Order of two Bloch levels at M in a hexagonal lattice with space group P321

A particle in the infinite continuum has H = −∇² + V, with

V = −0.2 C₁ − 0.05 C₂ − 0.05 C₃
C₁ = cos z
C₂ = cos(x + z) + cos(y − z) + cos(x − y − z)
C₃ = sin(2x − y) − sin(x − 2y) − sin(x + y)

The coordinates are the phases bᵢ·r of the cell's reciprocal basis, so ∇² = ∂x² + ∂x∂y + ∂y² + 0.25∂z², with energies in units of ħ²b₁²/2m. Reciprocal vectors G = (h, j, l) have integer entries, and |G|² = h² + hj + j² + 0.25l².

At Bloch vector k = (1/2, 0, 0), sector A is odd under (x, y, z) → (−x, −x + y, −z). Sector B is even under (−x, −x + y, −z). Bound their lowest levels, E_A and E_B, and Δ = E_B − E_A.

Bounds are rounded outwards (lower ones down, upper ones up). Percentages, and bounds on Δ for this V, come from the printed numbers.

Term by term V ≥ −(0.2×1 + 0.05×3 + 0.05×3) = −0.5, and subdividing the cell proves V ≥ v = −0.351.

Sector A has symmetrized waves of kinetic energy 0.25, 0.5, 0.5, …, of which 16 are needed.

function | kinetic energy t | mean square
f₁ = sin(x/2) | 0.25 | 1/2
f₂ = sin(x/2 + z) | 0.5 | 1/2
f₃ = sin(x/2 − z) | 0.5 | 1/2
f₄ = cos(x/2 − y) sin z | 1 | 1/4
f₅ = sin(x/2 + 2z) | 1.25 | 1/2
f₆ = sin(x/2 − 2z) | 1.25 | 1/2
f₇ = cos(3x/2 − y) − cos(x/2 + y) | 1.75 | 1
f₈ = cos(3x/2 − y + z) − cos(x/2 + y + z) | 2 | 1
f₉ = sin(3x/2 − y − z) + sin(x/2 + y − z) | 2 | 1
f₁₀ = sin(3x/2) | 2.25 | 1/2
f₁₁ = sin(3x/2 + z) | 2.5 | 1/2
f₁₂ = sin(3x/2 − y − 2z) + sin(x/2 + y − 2z) | 2.75 | 1
f₁₃ = cos(3x/2 − 2y) − cos(x/2 − 2y) | 3.25 | 1
f₁₄ = cos(3x/2 − 2y − z) − cos(x/2 − 2y + z) | 3.5 | 1
f₁₅ = cos(5x/2 − y) − cos(3x/2 + y) | 4.75 | 1
f₁₆ = cos(5x/2 − y − z) − cos(3x/2 + y − z) | 5 | 1

C₁f₁ = (1/2) f₂ + (1/2) f₃
C₂f₁ = −(1/2) f₂ + f₄ + (1/2) f₉ + (1/2) f₁₁
C₃f₁ = (1/2) f₇ + (1/2) f₁₃ − (1/2) f₁₅
Vf₁ = −0.075 f₂ − 0.1 f₃ − 0.05 f₄ − 0.025 f₇ − 0.025 f₉ − 0.025 f₁₁ − 0.025 f₁₃ + 0.025 f₁₅
C₁f₃ = (1/2) f₁ + (1/2) f₆
C₂f₃ = −(1/2) f₅ + (1/2) f₁₀ + (1/2) f₁₂
C₃f₃ = (1/2) f₈ + (1/2) f₁₄ − (1/2) f₁₆
Vf₃ = −0.1 f₁ + 0.025 f₅ − 0.1 f₆ − 0.025 f₈ − 0.025 f₁₀ − 0.025 f₁₂ − 0.025 f₁₄ + 0.025 f₁₆

So f₁ has energy θ = 0.25, and squared couplings (after normalization) w₂ = 0.075² = 0.005625, w₃ = 0.1² = 0.01, w₄ = 0.05²/2 = 0.00125, w₇ = 0.025²×2 = 0.00125, w₉ = 0.025²×2 = 0.00125, w₁₁ = 0.025² = 0.000625, w₁₃ = 0.025²×2 = 0.00125 and w₁₅ = 0.025²×2 = 0.00125. Orthogonal to f₁ and f₃, H ≥ t + v ≥ 0.5 − 0.351 = 0.149. So E = 0.101 is a lower bound if the Schur complement of H − E on f₁ and f₃ is nonnegative. Each other function lowers that by at most the product of its couplings over t + v − E, which leaves 1/2 × [[a, b], [b, c]], with
a = 0.149 − 0.005625/0.048 − 0.00125/0.548 − 0.00125/1.298 − 0.00125/1.548 − 0.000625/2.048 − 0.00125/2.798 − 0.00125/4.298 ≥ 0.0267
c = 0.399 − 0.010625/0.798 − 0.00125/1.548 − 0.000625/1.798 − 0.00125/2.298 − 0.00125/3.048 − 0.00125/4.548 ≥ 0.3833
b = −0.1
As a > 0 and ac ≥ b², E_A ≥ 0.101. From above, f₁ + u f₃ has energy (0.25 − 0.2 u + 0.5 u²)/(1 + u²), and u = 0.35 gives E_A ≤ 0.215.

Sector B starts at t = 0.25, 0.5, 0.5, …, of which 16 are needed.

function | t | mean square
g₁ = cos(x/2) | 0.25 | 1/2
g₂ = cos(x/2 + z) | 0.5 | 1/2
g₃ = cos(x/2 − z) | 0.5 | 1/2
g₄ = cos(x/2 − y) cos z | 1 | 1/4
g₅ = cos(x/2 + 2z) | 1.25 | 1/2
g₆ = cos(3x/2 − y) + cos(x/2 + y) | 1.75 | 1
g₇ = sin(3x/2 − y) − sin(x/2 + y) | 1.75 | 1
g₈ = cos(x/2 − y) cos 2z | 1.75 | 1/4
g₉ = cos(3x/2 − y − z) + cos(x/2 + y − z) | 2 | 1
g₁₀ = sin(3x/2 − y − z) − sin(x/2 + y − z) | 2 | 1
g₁₁ = cos(3x/2 + z) | 2.5 | 1/2
g₁₂ = cos(3x/2 + 2z) | 3.25 | 1/2
g₁₃ = sin(3x/2 − 2y) + sin(x/2 − 2y) | 3.25 | 1
g₁₄ = sin(3x/2 − 2y + z) + sin(x/2 − 2y − z) | 3.5 | 1
g₁₅ = sin(5x/2 − y) − sin(3x/2 + y) | 4.75 | 1
g₁₆ = sin(5x/2 − y + z) − sin(3x/2 + y + z) | 5 | 1

C₁g₁ = (1/2) g₂ + (1/2) g₃
C₂g₁ = (1/2) g₂ + g₄ + (1/2) g₉ + (1/2) g₁₁
C₃g₁ = (1/2) g₇ − (1/2) g₁₃ + (1/2) g₁₅
Vg₁ = −0.125 g₂ − 0.1 g₃ − 0.05 g₄ − 0.025 g₇ − 0.025 g₉ − 0.025 g₁₁ + 0.025 g₁₃ − 0.025 g₁₅
C₁g₂ = (1/2) g₁ + (1/2) g₅
C₂g₂ = (1/2) g₁ + (1/2) g₆ + g₈ + (1/2) g₁₂
C₃g₂ = (1/2) g₁₀ − (1/2) g₁₄ + (1/2) g₁₆
Vg₂ = −0.125 g₁ − 0.1 g₅ − 0.025 g₆ − 0.05 g₈ − 0.025 g₁₀ − 0.025 g₁₂ + 0.025 g₁₄ − 0.025 g₁₆

Here θ = 0.25, and w₂ = 0.125² = 0.015625, w₃ = 0.1² = 0.01, w₄ = 0.05²/2 = 0.00125, w₇ = 0.025²×2 = 0.00125, w₉ = 0.025²×2 = 0.00125, w₁₁ = 0.025² = 0.000625, w₁₃ = 0.025²×2 = 0.00125 and w₁₅ = 0.025²×2 = 0.00125. Keeping g₁ and g₂, with E = 0.073 below 0.5 − 0.351:
a = 0.177 − 0.01/0.076 − 0.00125/0.576 − 0.00125/1.326 − 0.00125/1.576 − 0.000625/2.076 − 0.00125/2.826 − 0.00125/4.326 ≥ 0.0404
c = 0.427 − 0.01/0.826 − 0.0025/1.326 − 0.00125/1.576 − 0.000625/2.826 − 0.00125/3.076 − 0.00125/4.576 ≥ 0.4113
b = −0.125
As a > 0 and ac ≥ b², E_B ≥ 0.073. From above, g₁ + u g₂ has energy (0.25 − 0.25 u + 0.5 u²)/(1 + u²), and u = 0.41 gives E_B ≤ 0.199.

So far −0.142 ≤ Δ ≤ 0.098, which leaves the order open. Now let P project on a sector's n functions of least kinetic energy, listed above or not. Ritz's upper bound ignores the rest. Schur's lower bound keeps the couplings to them, but lowers V to −0.351 among them. Aronszajn's lowers W = V + 0.351 ≥ 0 to WP(PWP)⁻¹PW, and also bounds the second level, which Temple's inequality needs.

sector | n | Ritz (upper) | Schur | Aronszajn | Temple | (upper − best lower)/splitting | time
A | 1 | 0.25 | 0.06 | 0.09 | no bound | 565% | 5 ms
A | 3 | 0.1983 | 0.1912 | 0.1914 | 0.1689 | 24% | 5 ms
A | 7 | 0.1959 | 0.1928 | 0.1928 | 0.1755 | 11% | 6 ms
A | 16 | 0.1943 | 0.1931 | 0.1931 | 0.1827 | 4.2% | 7 ms
A | 38 | 0.19350 | 0.19320 | 0.19320 | 0.18917 | 1.1% | 12 ms
A | 91 | 0.19322084 | 0.19322044 | 0.19322044 | 0.19320944 | 0.0014% | 31 ms
B | 1 | 0.25 | 0.02 | 0.07 | no bound | 636% | 5 ms
B | 3 | 0.1719 | 0.1625 | 0.1632 | 0.1284 | 31% | 5 ms
B | 7 | 0.1701 | 0.1633 | 0.1638 | 0.1420 | 22% | 6 ms
B | 17 | 0.1660 | 0.1648 | 0.1648 | 0.1554 | 4.2% | 7 ms
B | 40 | 0.16520 | 0.16489 | 0.16489 | 0.16110 | 1.1% | 12 ms
B | 95 | 0.16491318 | 0.16491278 | 0.16491278 | 0.16490281 | 0.0014% | 31 ms

Hence −0.02830806 ≤ Δ ≤ −0.02830726, and B is lower. Among all the levels at this k (uncertified), E_A is band 2 and E_B is band 1.

First-order perturbation theory gives Δ = 0, missing the splitting. Second order gives 0.25 − 0.015625/0.25 − 0.00125/0.75 − 0.00125/1.5 − 0.00125/1.75 − 0.000625/2.25 − 0.00125/3 − 0.00125/4.5 ≈ 0.1833 for A, which is provably too low, by about 35% of |Δ|. For B it gives 0.25 − 0.025625/0.25 − 0.00125/0.75 − 0.00125/1.5 − 0.00125/1.75 − 0.000625/2.25 − 0.00125/3 − 0.00125/4.5 ≈ 0.1433, which is provably too low, by about 76% of |Δ|.

By Hellmann–Feynman, ⟨C⟩ is a level's slope in that term's amplitude. Every term has mean 0 in f₁ and g₁. The means in the converged states are uncertified, and the last column is proved.

term | mean in state A | in state B | Δ without the term
C₁ | 0.51 | 0.59 | [−0.000001, 0.000001]
C₂ | −0.13 | 0.45 | [−0.000001, 0.000001]
C₃ | 0.06 | 0.06 | [−0.0284, −0.0283]